Sobolev-type inequalities for a sextic-plus-octic potential in three dimensions

(a) A particle in three dimensions has H = −∇² + V with V = r⁸ + 4r⁶ (ħ²/2m = 1). E₀ is its lowest energy with angular momentum ℓ = 1. Bound E₀ from below by integrals over the classically allowed region.
(b) As in (a), with V = 4r⁸ + 4r⁶.
(c) As in (a), with V = 9r⁸ + 4r⁶.

Bounds are rounded outwards (lower ones down, upper ones up), and integrals are rounded up. Gaps and percentages come from the rounded numbers as printed.

(a) Writing ψ = rYf(r), with Y a spherical harmonic, makes f a radial function in 5 dimensions, with ∇²f = f″ + 4f′/r and weight r⁴.

On the line, a well −v binds with energy at most κ², where κ^(2p − 1) = Cₚ∫vᵖ, C₁ = 1/2, C₂ = 3/16 and C₃ = 5/36 (Keller's sharp form of Sobolev's inequality). In the variable ln r, H ≥ μ says that the well r²(μ − V) binds with κ ≤ 3/2. V increases, so for μ = V(R) it is enough that Cₚ∫r^(2p − 1)(μ − V)ᵖ dr over (0, R) is at most (3/2)^(2p − 1).

With r = Rs, μ − V = a(1 − s⁸) + b(1 − s⁶), where a = R⁸ and b = 4R⁶. Let Iₚ = ∫r^(2p − 1)(μ − V)ᵖ over (0, R).

I₁ = R²(2a/5 + 3b/8) = 2R¹⁰/5 + 3R⁸/2. At R = 1.05, with each term rounded up, that is at most 0.652 + 2.217 = 2.869, within the allowed 3, so E₀ ≥ 1.05⁸ + 4·1.05⁶ > 6.83.

I₂ = R⁴(2a²/15 + 11ab/45 + 9b²/80) = 2R²⁰/15 + 44R¹⁸/45 + 9R¹⁶/5. At R = 1.11, with each term rounded up, that is at most 1.08 + 6.4 + 9.56 = 17.04, within the allowed 18, so E₀ ≥ 1.11⁸ + 4·1.11⁶ > 9.78.

I₃ = R⁶(64a³/1155 + 58a²b/385 + 187ab²/1365 + b³/24) = 64R³⁰/1155 + 232R²⁸/385 + 2992R²⁶/1365 + 8R²⁴/3. At R = 1.09, with each term rounded up, that is at most 0.74 + 6.73 + 20.61 + 21.1 = 49.18, within the allowed 2187/40, so E₀ ≥ 1.09⁸ + 4·1.09⁶ > 8.70.

Upper bound. The mean energy of any trial state is at least E₀. The state f = e^(−ar²/2) has ⟨rⁿ⁺²⟩/⟨rⁿ⟩ = (n + 5)/(2a), and kinetic energy 5a/2. So ⟨H⟩ = 5a/2 + 3465/(16a⁴) + 315/(2a³), which has a minimum near a = 4.07, and a = 4 gives E₀ ≤ 10 + 3465/4096 + 315/128 = 54505/4096 < 13.31.

A more flexible state does better. Take f = (1 + 4r²)φ with φ = e^(−3r²), so that f′/φ = 2r − 24r³. Averaging over the normalized φ², ⟨rⁿ⁺²⟩/⟨rⁿ⟩ = (n + 5)/12, so ⟨r²⟩ = 5/12, ⟨r⁴⟩ = 35/144, ⟨r⁶⟩ = 35/192, ⟨r⁸⟩ = 385/2304, ⟨r¹⁰⟩ = 5005/27648 and ⟨r¹²⟩ = 25025/110592. Then
  norm = ⟨16r⁴ + 8r² + 1⟩ = 35/9 + 10/3 + 1 = 74/9
  kinetic = ⟨576r⁶ − 96r⁴ + 4r²⟩ = 105 − 70/3 + 5/3 = 250/3
  potential = ⟨16r¹² + 72r¹⁰ + 33r⁸ + 4r⁶⟩ = 25025/6912 + 5005/384 + 4235/768 + 35/48 = 79135/3456
and E₀ ≤ (250/3 + 79135/3456)/(74/9) < 12.93.

So 9.78 ≤ E₀ ≤ 12.93, a gap of 25% of the height above the bottom of the well. Numerically (uncertified) E₀ ≈ 12.781. On the same scale the lower bounds 6.83, 9.78 and 8.70 miss it by 47%, 23% and 32%, and the upper bounds 13.31 and 12.93 by 4.1% and 1.2%.

(b) With r = Rs, μ − V = a(1 − s⁸) + b(1 − s⁶), where a = 4R⁸ and b = 4R⁶.

I₁ = R²(2a/5 + 3b/8) = 8R¹⁰/5 + 3R⁸/2. At R = 0.99, with each term rounded up, that is at most 1.448 + 1.385 = 2.833, within the allowed 3, so E₀ ≥ 4·0.99⁸ + 4·0.99⁶ > 7.4.

I₂ = R⁴(2a²/15 + 11ab/45 + 9b²/80) = 32R²⁰/15 + 176R¹⁸/45 + 9R¹⁶/5. At R = 1.045, with each term rounded up, that is at most 5.15 + 8.64 + 3.65 = 17.44, within the allowed 18, so E₀ ≥ 4·1.045⁸ + 4·1.045⁶ > 10.8.

I₃ = R⁶(64a³/1155 + 58a²b/385 + 187ab²/1365 + b³/24) = 4096R³⁰/1155 + 3712R²⁸/385 + 11968R²⁶/1365 + 8R²⁴/3. At R = 1.025, with each term rounded up, that is at most 7.44 + 19.25 + 16.67 + 4.83 = 48.19, within the allowed 2187/40, so E₀ ≥ 4·1.025⁸ + 4·1.025⁶ > 9.5.

Upper bound. The state f = e^(−ar²/2) has ⟨rⁿ⁺²⟩/⟨rⁿ⟩ = (n + 5)/(2a), and kinetic energy 5a/2. So ⟨H⟩ = 5a/2 + 3465/(4a⁴) + 315/(2a³), which has a minimum near a = 4.69, and a = 5 gives E₀ ≤ 25/2 + 693/500 + 63/50 = 7573/500 < 15.2.

So 10.8 ≤ E₀ ≤ 15.2, a gap of 31% of the height above the bottom of the well. Numerically (uncertified) E₀ ≈ 14.33. On the same scale the lower bounds 7.4, 10.8 and 9.5 miss it by 48%, 25% and 34%, and the upper by 6.1%.

(c) With r = Rs, μ − V = a(1 − s⁸) + b(1 − s⁶), where a = 9R⁸ and b = 4R⁶.

I₁ = R²(2a/5 + 3b/8) = 18R¹⁰/5 + 3R⁸/2. At R = 0.94, with each term rounded up, that is at most 1.94 + 0.915 = 2.855, within the allowed 3, so E₀ ≥ 9·0.94⁸ + 4·0.94⁶ > 8.24.

I₂ = R⁴(2a²/15 + 11ab/45 + 9b²/80) = 54R²⁰/5 + 44R¹⁸/5 + 9R¹⁶/5. At R = 0.99, with each term rounded up, that is at most 8.84 + 7.35 + 1.54 = 17.73, within the allowed 18, so E₀ ≥ 9·0.99⁸ + 4·0.99⁶ > 12.07.

I₃ = R⁶(64a³/1155 + 58a²b/385 + 187ab²/1365 + b³/24) = 15552R³⁰/385 + 18792R²⁸/385 + 8976R²⁶/455 + 8R²⁴/3. At R = 0.97, with each term rounded up, that is at most 16.2 + 20.81 + 8.94 + 1.29 = 47.24, within the allowed 2187/40, so E₀ ≥ 9·0.97⁸ + 4·0.97⁶ > 10.38.

Upper bound. The state f = e^(−ar²/2) has ⟨rⁿ⁺²⟩/⟨rⁿ⟩ = (n + 5)/(2a), and kinetic energy 5a/2. So ⟨H⟩ = 5a/2 + 31185/(16a⁴) + 315/(2a³), which has a minimum near a = 5.28, and a = 5 gives E₀ ≤ 25/2 + 6237/2000 + 63/50 = 33757/2000 < 16.88.

A more flexible state does better. Take f = (1 + 5r²)φ with φ = e^(−15r²/4), so that f′/φ = 5r/2 − 75r³/2. Averaging over the normalized φ², ⟨rⁿ⁺²⟩/⟨rⁿ⟩ = (n + 5)/15, so ⟨r²⟩ = 1/3, ⟨r⁴⟩ = 7/45, ⟨r⁶⟩ = 7/75, ⟨r⁸⟩ = 77/1125, ⟨r¹⁰⟩ = 1001/16875 and ⟨r¹²⟩ = 1001/16875. Then
  norm = ⟨25r⁴ + 10r² + 1⟩ = 35/9 + 10/3 + 1 = 74/9
  kinetic = ⟨5625r⁶/4 − 375r⁴/2 + 25r²/4⟩ = 525/4 − 175/6 + 25/12 = 625/6
  potential = ⟨225r¹² + 190r¹⁰ + 49r⁸ + 4r⁶⟩ = 1001/75 + 38038/3375 + 3773/1125 + 28/75 = 95662/3375
and E₀ ≤ (625/6 + 95662/3375)/(74/9) < 16.12.

So 12.07 ≤ E₀ ≤ 16.12, a gap of 25% of the height above the bottom of the well. Numerically (uncertified) E₀ ≈ 15.904. On the same scale the lower bounds 8.24, 12.07 and 10.38 miss it by 48%, 24% and 35%, and the upper bounds 16.88 and 16.12 by 6.1% and 1.4%.